Testing twelve moments of four fermion modes

The c are fermion operators, and n = c†c. Does any state have these means?
  (a) ⟨n₁⟩ = 0.5, ⟨n₂⟩ = 0.5, ⟨n₃⟩ = 0.1, ⟨n₄⟩ = 0.8, ⟨n₁n₃⟩ = 0.05, ⟨n₂n₄⟩ = 0.45, ⟨n₃n₄⟩ = 0, ⟨c†₁c₄⟩ = 0, ⟨c†₂c₃⟩ = 0, ⟨n₃c†₁c₄⟩ = 0.2, ⟨n₄c†₂c₃⟩ = 0, ⟨c†₁c†₃c₄c₂⟩ = 0.15
  (b) ⟨n₁⟩ = 0.8, ⟨n₂⟩ = 0.45, ⟨n₃⟩ = 0.05, ⟨n₄⟩ = 0.1, ⟨n₁n₃⟩ = 0.05, ⟨n₂n₄⟩ = 0, ⟨n₃n₄⟩ = 0.05, ⟨c†₁c₄⟩ = −0.15, ⟨c†₂c₃⟩ = 0.2, ⟨n₃c†₁c₄⟩ = 0.05, ⟨n₄c†₂c₃⟩ = 0.2, ⟨c†₁c†₃c₄c₂⟩ = 0.3
  (c) ⟨n₁⟩ = 0.9, ⟨n₂⟩ = 0.5, ⟨n₃⟩ = 0, ⟨n₄⟩ = 0.5, ⟨n₁n₃⟩ = 0, ⟨n₂n₄⟩ = 0.1, ⟨n₃n₄⟩ = 0, ⟨c†₁c₄⟩ = −0.3, ⟨c†₂c₃⟩ = −0.1, ⟨n₃c†₁c₄⟩ = −0.1, ⟨n₄c†₂c₃⟩ = 0, ⟨c†₁c†₃c₄c₂⟩ = 0.1
  (d) ⟨n₁⟩ = 0.5, ⟨n₂⟩ = 0.1, ⟨n₃⟩ = 0.5, ⟨n₄⟩ = 0.8, ⟨n₁n₃⟩ = 0.2, ⟨n₂n₄⟩ = 0, ⟨n₃n₄⟩ = 0.4, ⟨c†₁c₄⟩ = −0.1, ⟨c†₂c₃⟩ = 0.1, ⟨n₃c†₁c₄⟩ = −0.1, ⟨n₄c†₂c₃⟩ = 0, ⟨c†₁c†₃c₄c₂⟩ = 0.1

(a) For A = x₁·c†₁c†₃ + x₂·c†₂c†₄ + x₃·c†₃c†₄ with real x, every state has ⟨A†A⟩ = xᵀMx ≥ 0 (the Q condition). Here Mᵢⱼ is the real part of ⟨Oᵢ†Oⱼ⟩, for the operators O in A. The given means are real, so the adjoint of each operator has the same mean:
  M₁₁ = 1 − ⟨n₁⟩ − ⟨n₃⟩ + ⟨n₁n₃⟩; M₁₂ = ⟨c†₁c†₃c₄c₂⟩; M₁₃ = ⟨c†₁c₄⟩ − ⟨n₃c†₁c₄⟩
  M₂₂ = 1 − ⟨n₂⟩ − ⟨n₄⟩ + ⟨n₂n₄⟩; M₂₃ = −⟨c†₂c₃⟩ + ⟨n₄c†₂c₃⟩
  M₃₃ = 1 − ⟨n₃⟩ − ⟨n₄⟩ + ⟨n₃n₄⟩
With the given numbers, M = [[0.45, 0.15, −0.2], [0.15, 0.15, 0], [−0.2, 0, 0.1]]. No principal 2 × 2 minor is negative. Completing squares,
  20xᵀMx = 3(x₁ + x₂)² + 2(−2x₁ + x₃)² − 2x₁².

The squared forms are independent, so a negative coefficient makes xᵀMx negative for some x, and no state has these means. For example, A = c†₁c†₃ − c†₂c†₄ + 2c†₃c†₄ demands 6 − ⟨n₁⟩ − ⟨n₂⟩ − 5⟨n₃⟩ − 5⟨n₄⟩ + 4⟨c†₁c₄⟩ + 4⟨c†₂c₃⟩ + ⟨n₁n₃⟩ + ⟨n₂n₄⟩ + 4⟨n₃n₄⟩ − 4⟨n₃c†₁c₄⟩ − 4⟨n₄c†₂c₃⟩ − 2⟨c†₁c†₃c₄c₂⟩ ≥ 0, but 6 − 0.5 − 0.5 − 5·0.1 − 5·0.8 + 0.05 + 0.45 − 4·0.2 − 2·0.15 = −0.1.

(b) With the given numbers, M = [[0.2, 0.3, −0.2], [0.3, 0.45, 0], [−0.2, 0, 0.9]]. Completing squares,
  20xᵀMx = (2x₁ + 3x₂)² + (2/9)(−2x₁ + 9x₃)² − (8/9)x₁².

No state has these means: A = 3c†₁c†₃ − 2c†₂c†₄ + c†₃c†₄ demands 14 − 9⟨n₁⟩ − 4⟨n₂⟩ − 10⟨n₃⟩ − 5⟨n₄⟩ + 6⟨c†₁c₄⟩ + 4⟨c†₂c₃⟩ + 9⟨n₁n₃⟩ + 4⟨n₂n₄⟩ + ⟨n₃n₄⟩ − 6⟨n₃c†₁c₄⟩ − 4⟨n₄c†₂c₃⟩ − 12⟨c†₁c†₃c₄c₂⟩ ≥ 0, but 14 − 9·0.8 − 4·0.45 − 10·0.05 − 5·0.1 + 6·(−0.15) + 4·0.2 + 9·0.05 + 0.05 − 6·0.05 − 4·0.2 − 12·0.3 = −0.3.

(c) With the given numbers, M = [[0.1, 0.1, −0.2], [0.1, 0.1, 0.1], [−0.2, 0.1, 0.5]]. Completing squares,
  10xᵀMx = (x₁ + x₂ − 2x₃)² + (3x₂ + x₃)² − 9x₂².

No state has these means: A = 2c†₁c†₃ − c†₂c†₄ + c†₃c†₄ demands 6 − 4⟨n₁⟩ − ⟨n₂⟩ − 5⟨n₃⟩ − 2⟨n₄⟩ + 4⟨c†₁c₄⟩ + 2⟨c†₂c₃⟩ + 4⟨n₁n₃⟩ + ⟨n₂n₄⟩ + ⟨n₃n₄⟩ − 4⟨n₃c†₁c₄⟩ − 2⟨n₄c†₂c₃⟩ − 4⟨c†₁c†₃c₄c₂⟩ ≥ 0, but 6 − 4·0.9 − 0.5 − 2·0.5 + 4·(−0.3) + 2·(−0.1) + 0.1 − 4·(−0.1) − 4·0.1 = −0.4.

(d) With the given numbers, M = [[0.2, 0.1, 0], [0.1, 0.1, −0.1], [0, −0.1, 0.1]]. Completing squares,
  10xᵀMx = (−x₂ + x₃)² + (1/2)(2x₁ + x₂)² − (1/2)x₂².

No state has these means: A = c†₁c†₃ − 2c†₂c†₄ − c†₃c†₄ demands 6 − ⟨n₁⟩ − 4⟨n₂⟩ − 2⟨n₃⟩ − 5⟨n₄⟩ − 2⟨c†₁c₄⟩ − 4⟨c†₂c₃⟩ + ⟨n₁n₃⟩ + 4⟨n₂n₄⟩ + ⟨n₃n₄⟩ + 2⟨n₃c†₁c₄⟩ + 4⟨n₄c†₂c₃⟩ − 4⟨c†₁c†₃c₄c₂⟩ ≥ 0, but 6 − 0.5 − 4·0.1 − 2·0.5 − 5·0.8 − 2·(−0.1) − 4·0.1 + 0.2 + 0.4 + 2·(−0.1) − 4·0.1 = −0.1.